Handy–Bessis bounds for the asymmetric double well x⁶ + 0.5x⁴ + 2x³ − x

A particle on the whole line has H = ½p² + V, with V = x⁶ + 0.5x⁴ + 2x³ − x and ħ = m = 1. V has a local minimum of −0.257 at x ≈ 0.376; a local minimum of 0.241 at x ≈ −0.774; a local maximum of 0.298 at x ≈ −0.477. Bound the lowest level, E₀.

Bounds, including derived ones, are rounded outwards (lower ones down, upper ones up). Widths come from the printed numbers.

The lowest state has no node, so μₜ = ∫xᵗψ dx are the moments of a positive measure. For a test function h, (H − E)h = R with
  R = −0.5h″ + (x⁶ + 0.5x⁴ + 2x³ − x − E)h.
At E = E₀, ∫Rψ dx = 0. Taking h = xᵗ gives
  μₜ₊₆ + 0.5μₜ₊₄ + 2μₜ₊₃ − μₜ₊₁ − Eμₜ − 0.5t(t − 1)μₜ₋₂ = 0
With μ₀ = 1, in terms of E, μ₁, μ₂, μ₃, μ₄ and μ₅,
  μ₆ = E + μ₁ − 2μ₃ − 0.5μ₄
  μ₇ = Eμ₁ + μ₂ − 2μ₄ − 0.5μ₅
  μ₈ = 1 − 0.5E − 0.5μ₁ + Eμ₂ + 2μ₃ + 0.25μ₄ − 2μ₅
  μ₉ = −2E + μ₁ − 0.5Eμ₁ − 0.5μ₂ + 4μ₃ + Eμ₃ + 3μ₄ + 0.25μ₅

Their Hankel matrix must be positive. For instance,
  μ₄μ₆ − μ₅² = Eμ₄ + μ₁μ₄ − 2μ₃μ₄ − 0.5μ₄² − μ₅² ≥ 0
Where that fails, some h has R > 0, which the integral above forbids at E₀. At E = 0.2,
  h = x⁴ − 6x² + 10
  h″ = 12x² − 12
  R = x¹⁰ − 5.5x⁸ + 2x⁷ + 7x⁶ − 13x⁵ + 4.8x⁴ + 26x³ − 4.8x² − 10x + 4
R is positive, with minimum 0.90 at x ≈ 0.426. As h > 0 too, the local energy E + R/h exceeds E, and E₀ > 0.2 (Barta).
At E = 1.2,
  h = x⁶ − 10x⁴ + 34x² + 2x − 34
  h″ = 30x⁴ − 120x² + 68
  R = x¹² − 9.5x¹⁰ + 2x⁹ + 29x⁸ − 19x⁷ − 18.2x⁶ + 79x⁵ − 16x⁴ − 102x³ + 17.2x² + 31.6x + 6.8
R is positive, with minimum 1.3 at x ≈ −0.292. Here h changes sign at x ≈ −1.48 and 1.21. Kept only where h < 0, so that hR < 0, the test function is a trial state of energy below E, so E₀ < 1.2.
The table has the best bounds found as more moments are used, each with an exactly checked h. Diagonalization guides the search for E. The interval's width is relative to the first excitation energy, E₁ − E₀ ≈ 1.95.

moments up to | matrix size | E₀ | width | seconds
x⁶ | 4 | ≥ −0.27 | — | 0.01
x⁸ | 5 | ≥ −0.27 | — | 0.01
x¹⁰ | 6 | ≥ 0.37 | — | 0.02
x¹² | 7 | [0.51, 1.07] | 0.29 | 0.02
x¹⁴ | 8 | [0.56, 0.83] | 0.14 | 0.03
x¹⁶ | 9 | [0.713, 0.778] | 0.033 | 0.03
x²⁰ | 11 | [0.726, 0.7375] | 0.0059 | 0.05
x²⁴ | 13 | [0.7333, 0.7351] | 9.2×10⁻⁴ | 0.08
x²⁸ | 15 | [0.73384, 0.73403] | 9.7×10⁻⁵ | 0.1
x³² | 17 | [0.733937, 0.733975] | 1.9×10⁻⁵ | 0.1
x⁴⁰ | 21 | [0.73395968, 0.73396026] | 3.0×10⁻⁷ | 0.3

Any positive factor may multiply both the measure and the test function, which changes the recursion. With moments up to x¹⁶, and factors scaled to the diagonalized state's size:

factor | E₀ | width
exp(−0.4x²) | [0.706, 0.750] | 0.023
exp(−x²) | [0.727, 0.747] | 0.010
exp(−3x²) | [0.726, 0.772] | 0.024
exp(−0.3x⁴) | [0.718, 0.749] | 0.016
exp(−0.8x⁴) | ≤ 0.760 | —
exp(−2x⁴) | ≤ 0.89 | —

With the factor exp(−x²),
  R = −0.5h″ + 2xh′ + (x⁶ + 0.5x⁴ + 2x³ − 2x² − x + 1 − E)h
  μₜ₊₆ + 0.5μₜ₊₄ + 2μₜ₊₃ − 2μₜ₊₂ − μₜ₊₁ + [(2t + 1) − E]μₜ − 0.5t(t − 1)μₜ₋₂ = 0
At E = 0.7,
  h = x⁸ + x⁷ − 3x⁶ − 2.6x⁴ − 8x³ + 7.5x² + 1.5x + 26.63
  h′ = 8x⁷ + 7x⁶ − 18x⁵ − 10.4x³ − 24x² + 15x + 1.5
  h″ = 56x⁶ + 42x⁵ − 90x⁴ − 31.2x² − 48x + 15
  R = x¹⁴ + x¹³ − 2.5x¹² + 2.5x¹¹ − 4.1x¹⁰ − 17x⁹ + 27.5x⁸ + 9.6x⁷ − 45.32x⁶ + 13.35x⁵ + 32.735x⁴ − 7.64x³ − 6.91x² + 0.82x + 0.489
R is positive, with minimum 0.018 at x ≈ −0.330. Also h > 0, so E₀ > 0.7.
At E = 0.9,
  h = x⁴ + 0.8x³ − 0.5x² − 0.3x − 3.3
  h′ = 4x³ + 2.4x² − x − 0.3
  h″ = 12x² + 4.8x − 1
  R = x¹⁰ + 0.8x⁹ + 2.1x⁷ − 3.95x⁶ − 3.75x⁵ + 6.05x⁴ − 0.62x³ − 1.15x² + 0.27x + 0.17
R is positive, with minimum 0.057 at x ≈ −0.309. Here h changes sign at x ≈ −1.68 and 1.29, so E₀ < 0.9.

moments up to | E₀ with this factor | width | seconds
x⁶ | ≥ −0.54 | — | 0.01
x⁸ | [0.37, 1.42] | 0.54 | 0.01
x¹⁰ | [0.50, 0.86] | 0.18 | 0.02
x¹² | [0.63, 0.80] | 0.087 | 0.02
x¹⁴ | [0.707, 0.80] | 0.048 | 0.03
x¹⁶ | [0.727, 0.747] | 0.010 | 0.03
x²⁰ | [0.7322, 0.7352] | 0.0015 | 0.05
x²⁴ | [0.73370, 0.73418] | 2.5×10⁻⁴ | 0.07
x²⁸ | [0.733937, 0.733998] | 3.1×10⁻⁵ | 0.1
x³² | [0.7339555, 0.7339622] | 3.4×10⁻⁶ | 0.1
x⁴⁰ | [0.73396002, 0.73396012] | 5.1×10⁻⁸ | 0.3

Perturbation theory about the oscillator 2x², whose lowest state is exp(−x²), multiplies that state by 1 + h₁ + h₂ + …, with
  h₁ = (33x² − 64x³ − 42x⁴ − 16x⁶)/192
  h₂ = (826560x + 1022805x² + 551040x³ + 694575x⁴ + 271488x⁵ + 362180x⁶ + 280320x⁷ + 140700x⁸ + 71680x⁹ + 63168x¹⁰ + 8960x¹²)/2580480
Its partial sums, of the terms as rounded, compare with the best bounds on E₀ as follows.

order | energy term | sum | (sum − nearer bound)/(E₁ − E₀)
0 and 1 | 53/64 ≈ 0.8281 | 0.8281 | 0.048
2 | −3247/8192 ≈ −0.3964 | 0.4317 | −0.16
3 | ≈ 2.6153 | 3.0470 | 1.2
4 | ≈ −31.0501 | −28.0031 | −15

Let E* be the lowest level for V = x⁶ + 0.5x⁴ + x³ − x. With test functions exp(−x²) h,
  R = −0.5h″ + 2xh′ + (x⁶ + 0.5x⁴ + x³ − 2x² − x + 1 − E)h
  μₜ₊₆ + 0.5μₜ₊₄ + μₜ₊₃ − 2μₜ₊₂ − μₜ₊₁ + [(2t + 1) − E]μₜ − 0.5t(t − 1)μₜ₋₂ = 0
  μ₆ = −1 + E + μ₁ + 2μ₂ − μ₃ − 0.5μ₄
  μ₇ = −3μ₁ + Eμ₁ + μ₂ + 2μ₃ − μ₄ − 0.5μ₅
  μ₈ = 1.5 − 0.5E − 0.5μ₁ − 6μ₂ + Eμ₂ + 1.5μ₃ + 2.25μ₄ − μ₅
At E = 0.6,
  h = x⁶ − 10x⁴ − 5x³ + 23x² + 20x + 60
  h′ = 6x⁵ − 40x³ − 15x² + 46x + 20
  h″ = 30x⁴ − 120x² − 30x + 46
  R = x¹² − 9.5x¹⁰ − 4x⁹ + 16x⁸ + 6.5x⁷ + 98.9x⁶ + 53x⁵ − 90x⁴ − 35x³ + 21.2x² + 3x + 1
R is positive, with minimum 0.28 at x ≈ 0.612. Also h > 0, so E* > 0.6.
At E = 0.82,
  h = x⁴ + 0.5x³ − 0.8x² − 0.96x − 3.2
  h′ = 4x³ + 1.5x² − 1.6x − 0.96
  h″ = 12x² + 3x − 1.6
  R = x¹⁰ + 0.5x⁹ − 0.3x⁸ + 0.29x⁷ − 5.1x⁶ − 3.28x⁵ + 6.72x⁴ + 2.61x³ − 1.984x² − 0.3928x + 0.224
R is positive, with minimum 0.029 at x ≈ 0.361. Here h changes sign at x ≈ −1.52 and 1.48, so E* < 0.82.
Moments up to x⁴⁰ put E* in [0.73673184, 0.73673188], and E* − E₀ in [0.00277172, 0.00277186].